Handy–Bessis bounds for a superconducting island with Josephson energy −30 cos φ − cos 2φ + 2 sin 2φ

A superconducting island has H = 4n² + V in units of its charging energy e²/2C, with V = −30 cos φ − cos 2φ + 2 sin 2φ. The phase φ has period 2π, and n = −i d/dφ counts Cooper pairs, with no cut-off. V has a local minimum of −31.2 at φ ≈ −0.115; a local maximum of 29.3 at φ ≈ −2.99. Bound the lowest level, E₀.

Bounds, including derived ones, are rounded outwards (lower ones down, upper ones up). Widths come from the printed numbers.

The lowest state has no node, so cₜ = ∫ψ cos tφ dφ and sₜ = ∫ψ sin tφ dφ are the moments of a positive measure. For a test function h, (H − E)h = R with
  R = −4h″ + (−30 cos φ − cos 2φ + 2 sin 2φ − E)h.
At E = E₀, ∫Rψ dφ = 0. Taking h = cos tφ and sin tφ gives
  −0.5cₜ₊₂ − 15cₜ₊₁ + [4t² − E]cₜ − 15cₜ₋₁ − 0.5cₜ₋₂ + sₜ₊₂ − sₜ₋₂ = 0
  −cₜ₊₂ + cₜ₋₂ − 0.5sₜ₊₂ − 15sₜ₊₁ + [4t² − E]sₜ − 15sₜ₋₁ − 0.5sₜ₋₂ = 0
With c₀ = 1, in terms of E, c₁, s₁ and c₂,
  s₂ = 0.5E + 15c₁ + 0.5c₂
  s₃ = 12 − 3E − 92.4c₁ + 0.8Ec₁ + s₁ − 0.4Es₁ + 9c₂
  c₃ = −6 − 6E − 177.8c₁ − 0.4Ec₁ + 4s₁ − 0.8Es₁ − 12c₂
  s₄ = −143.2 − 50.8E − 0.2E² − 1471.2c₁ − 15.6Ec₁ + 36s₁ − 7.2Es₁ − 207.6c₂ + 0.6Ec₂
  c₄ = −107.4 + 78.4E − 0.4E² + 2361.6c₁ − 19.2Ec₁ − 48s₁ + 9.6Es₁ − 23.2c₂ − 0.8Ec₂

Their Toeplitz matrix must be positive. Where that fails, some h has R > 0, which the integral above forbids at E₀. At E = −26,
  h = 1.8 + cos 2φ
  h″ = −4 cos 2φ
  R = 46.3 − 69 cos φ + 40.2 cos 2φ + 3.6 sin 2φ − 15 cos 3φ − 0.5 cos 4φ + sin 4φ
R is positive, with minimum 0.85 at φ ≈ −0.203. As h > 0 too, the local energy E + R/h exceeds E, and E₀ > −26 (Barta).
At E = −23.36,
  h = 20.5 + 19.6 cos φ − 0.3 sin φ + 14 cos 2φ − 3.5 sin 2φ + 2 cos 3φ + cos 4φ − 0.7 sin 4φ
  h″ = −19.6 cos φ + 0.3 sin φ − 56 cos 2φ + 14 sin 2φ − 18 cos 3φ − 16 cos 4φ + 11.2 sin 4φ
  R = 174.38 − 299.844 cos φ + 61.742 sin φ + 205.34 cos 2φ − 92.91 sin 2φ − 115.78 cos 3φ + 82.75 sin 3φ + 53.86 cos 4φ − 45.402 sin 4φ − 16 cos 5φ + 12.5 sin 5φ + 0.2 cos 6φ + 1.35 sin 6φ
R is positive, with minimum 0.72 at φ ≈ 0.808. Also h > 0, so E₀ > −23.36.
At E = −16,
  h = −0.5 − 2 cos φ + 0.6 sin φ − cos 2φ
  h″ = 2 cos φ − 0.6 sin φ + 4 cos 2φ
  R = 22.5 − 8.4 cos φ + 10.3 sin φ − 1.5 cos 2φ − 10 sin 2φ + 15.4 cos 3φ − 2.3 sin 3φ + 0.5 cos 4φ − sin 4φ
R is positive, with minimum 0.65 at φ ≈ 0.832. Here h changes sign at φ ≈ −1.62 and 1.18. Kept only where h < 0, so that hR < 0, the test function is a trial state of energy below E, so E₀ < −16.
At E = −23,
  h = −19.6 − 40 cos φ − 14 cos 2φ + 5 sin 2φ − 5 cos 3φ − cos 4φ + sin 4φ
  h″ = 40 cos φ + 56 cos 2φ − 20 sin 2φ + 45 cos 3φ + 16 cos 4φ − 16 sin 4φ
  R = 161.2 − 259.5 cos φ − 110 sin φ + 150.1 cos 2φ + 156.3 sin 2φ − 50 cos 3φ − 130 sin 3φ − 10 cos 4φ + 70.5 sin 4φ + 17.5 cos 5φ − 20 sin 5φ − 0.5 cos 6φ − 1.5 sin 6φ
R is positive, with minimum 0.40 at φ ≈ −0.543. Here h changes sign at φ ≈ −1.81 and 2.18, so E₀ < −23.
The table has the best bounds found as more moments are used, each with an exactly checked h. Diagonalization guides the search for E. The interval's width is relative to the first excitation energy, E₁ − E₀ ≈ 15.2.

moments up to | matrix size | E₀ | width | seconds
harmonic 2 | 3 | [−31.3, 29.6] | 4.0 | 0.02
harmonic 4 | 5 | [−25.1, −17.8] | 0.48 | 0.03
harmonic 6 | 7 | [−23.32, −23.05] | 0.018 | 0.04
harmonic 8 | 9 | [−23.1999, −23.1952] | 3.1×10⁻⁴ | 0.06
harmonic 10 | 11 | [−23.197611, −23.197567] | 2.9×10⁻⁶ | 0.09
harmonic 12 | 13 | [−23.1975894, −23.1975891] | 2.0×10⁻⁸ | 0.1

Let E* be the lowest level for V = −15 cos φ − cos 2φ + 2 sin 2φ. With test functions h,
  R = −4h″ + (−15 cos φ − cos 2φ + 2 sin 2φ − E)h
  −0.5cₜ₊₂ − 7.5cₜ₊₁ + [4t² − E]cₜ − 7.5cₜ₋₁ − 0.5cₜ₋₂ + sₜ₊₂ − sₜ₋₂ = 0
  −cₜ₊₂ + cₜ₋₂ − 0.5sₜ₊₂ − 7.5sₜ₊₁ + [4t² − E]sₜ − 7.5sₜ₋₁ − 0.5sₜ₋₂ = 0
  s₂ = 0.5E + 7.5c₁ + 0.5c₂
  s₃ = 6 − 1.5E − 24.9c₁ + 0.8Ec₁ + s₁ − 0.4Es₁ + 4.5c₂
  c₃ = −3 − 3E − 42.8c₁ − 0.4Ec₁ + 4s₁ − 0.8Es₁ − 6c₂
At E = −12,
  h = 2.7 + 0.3 sin φ + cos 2φ − 0.4 sin 2φ
  h″ = −0.3 sin φ − 4 cos 2φ + 1.6 sin 2φ
  R = 31.5 − 47.7 cos φ + 7.95 sin φ + 25.3 cos 2φ − 8.05 sin 2φ − 7.8 cos 3φ + 2.85 sin 3φ − 0.1 cos 4φ + 1.2 sin 4φ
R is positive, with minimum 0.63 at φ ≈ −0.203. Also h > 0, so E* > −12.
At E = −7,
  h = −1 − 3 cos φ − cos 2φ + 0.3 sin 2φ
  h″ = 3 cos φ + 4 cos 2φ − 1.2 sin 2φ
  R = 16.3 − 9 cos φ − 5.25 sin φ + 0.5 cos 2φ + 4.9 sin 2φ + 9 cos 3φ − 5.25 sin 3φ + 0.2 cos 4φ − 1.15 sin 4φ
R is positive, with minimum 0.83 at φ ≈ 0.806. Here h changes sign at φ ≈ ±1.57, so E* < −7.
Moments up to harmonic 12 put E* in [−10.3860992, −10.3860990], and E* − E₀ in [12.8114899, 12.8114904].